Lower bounds from smaller clusters, for charges (+4, +3, −3, −3) of masses (∞, 3, 1.5, 1)

Four point charges move in continuous three-dimensional space, with H = Σ pᵢ²/2mᵢ + Σᵢ<ⱼ qᵢqⱼ/rᵢⱼ and ħ = 1. Particles 1 to 4 have charges +4, +3, −3, −3 and masses ∞, 3, 1.5, 1. E is the bottom of the spectrum. Labels such as 13 name groups of particles. Bound E by splitting H.

Bounds are rounded outwards (lower ones down, upper ones up), with each ν in the sums over pairs rounded down. Gaps, and percentages of them, come from the printed numbers.

If H is split into pieces, E is at least the sum of their ground energies. An attraction −g/r with kinetic energy νk²/2, where the momentum k is conjugate to the separation, has the ground energy −g²/(2ν). An isolated pair has ν = 1/mᵢ + 1/mⱼ:
attracting pairs | g | ν | energy alone
13 | 12 | 2/3 | −108
14 | 12 | 1 | −72
23 | 9 | 1 | −40.5
24 | 9 | 4/3 | −30.38

Drop the repulsions (12, 34) and divide each particle's kinetic energy equally among its attractions. Rounded down, the pairs get ν₁₃ = 1/3; ν₁₄ = ν₂₃ = 0.5; ν₂₄ = 2/3, so E ≥ −½[144/(1/3) + 144/0.5 + 81/0.5 + 81/(2/3)] = −501.75. Better, particle 2 gives all to 23; 3 gives 0.86 to 13 and 0.14 to 23; 4 gives 0.57 to 14 and 0.43 to 24. Then ν₁₃ = 0.5733; ν₁₄ = 0.57; ν₂₃ = 0.4266; ν₂₄ = 0.43, and E ≥ −½[144/0.5733 + 144/0.57 + 81/0.4266 + 81/0.43] ≥ −441.03.

Any combination Σcₙpₙ with cⱼ − cᵢ = 1 (and c₁ = 0) is conjugate to the separation of i and j. A semidefinite program picks
k₁₃ = 0.213p₂ + p₃ + 0.055p₄, ν₁₃ = 0.559
k₁₄ = 0.152p₂ + 0.031p₃ + p₄, ν₁₄ = 0.747
k₂₃ = −0.572p₂ + 0.428p₃ − 0.118p₄, ν₂₃ = 0.568
k₂₄ = −0.396p₂ − 0.063p₃ + 0.604p₄, ν₂₄ = 0.664
To three decimals, Σνk² is 0.333p₂² + 0.666p₃² + 0.999p₄² − 0.001p₂·p₄, and twice the kinetic energy is 0.333p₂² + 0.667p₃² + p₄². Unrounded, the latter minus the former is positive semidefinite. So E ≥ −½[144/0.559 + 144/0.747 + 81/0.568 + 81/0.664] ≥ −357.49.

A triple can also keep part of a repulsion. Each takes a positive part of the kinetic form, which fixes its three ν (rounded here, with their shares of the isolated values; the rest of each is spent in triples that lack that pair). Its energy is at least inf (hφ)/φ for its Hamiltonian h and any φ > 0 (Barta). Here log φ is a polynomial of 255 terms in compactified distances, and Bernstein expansions verify the infimum. With optimized shares:
134: potential −6.6/r₁₃ − 8.04/r₁₄ + 7.83/r₃₄, with ν₁₃ = 0.3388 (51%), ν₁₄ = 0.4929 (49%), ν₃₄ = 0.6344 (38%). Its pair 14 alone would have −65.57, and the triple is above −66.258.
234: potential −0.99/r₂₃ − 1.62/r₂₄ + 1.17/r₃₄, with ν₂₃ = 0.1064 (11%), ν₂₄ = 0.1844 (14%), ν₃₄ = 0.0188 (1.1%). Its pair 24 alone would have −7.116, and the triple is above −7.159.
123: potential −5.4/r₁₃ − 8.01/r₂₃ + 7.56/r₁₂, with ν₁₃ = 0.3243 (49%), ν₂₃ = 0.6543 (65%), ν₁₂ = 0.0853 (26%). Its pair 23 alone would have −49.03, and the triple is above −49.359.
124: potential −3.96/r₁₄ − 7.38/r₂₄ + 4.44/r₁₂, with ν₁₄ = 0.4709 (47%), ν₂₄ = 0.8825 (66%), ν₁₂ = 0.0783 (23%). Its pair 24 alone would have −30.86, and the triple is above −32.268.
So E ≥ −66.258 − 7.159 − 49.359 − 32.268 ≥ −155.05.

From above, 200 correlated Gaussians give E ≤ −140.60, in ball arithmetic. Relative to that energy:
pieces | E ≥ | gap | seconds
pairs, equal shares | −501.75 | 257% | –
pairs, tuned shares | −441.03 | 214% | –
pairs, mixed momenta | −357.49 | 154% | 0.05
triples | −155.05 | 10% | 100
Thus −155.05 ≤ E ≤ −140.60, from the row for triples. Triples close 93% of the gap that pairs leave.

The rest is uncertified. The triples' own trial energies add up to −153.76, so up to about 8.9% of their gap comes from bounding them, and the rest from the splitting. With the repulsions dropped, the best triples would give about −344. In the Gaussian state the repulsion is 52.0 (12) and 45.2 (34), or 45% of the pairs' gap of 216.89. Each triple's mean in that state exceeds its bound. The last column is the loss, relative to |E|, of the best splitting without that triple and its copies.
triple | mean | excess, over all copies | loss without it
134 | −60.622 | 5.636 | 28%
234 | −4.551 | 2.608 | 2.5%
123 | −46.090 | 3.269 | 39%
124 | −29.341 | 2.927 | 21%

The relaxations' optimal ⟨1/r⟩, beside the Gaussian state's:
pairs | coupling | pairs' optimum | triples' optimum | Gaussians
12 | +12 | dropped | 5.0 | 4.33
13 | −12 | 21.5 | 15 | 16.8
14 | −12 | 16.1 | 8.2 | 6.46
23 | −9 | 15.8 | 7.1 | 4.72
24 | −9 | 13.6 | 7.3 | 6.37
34 | +9 | dropped | 4.0 | 5.02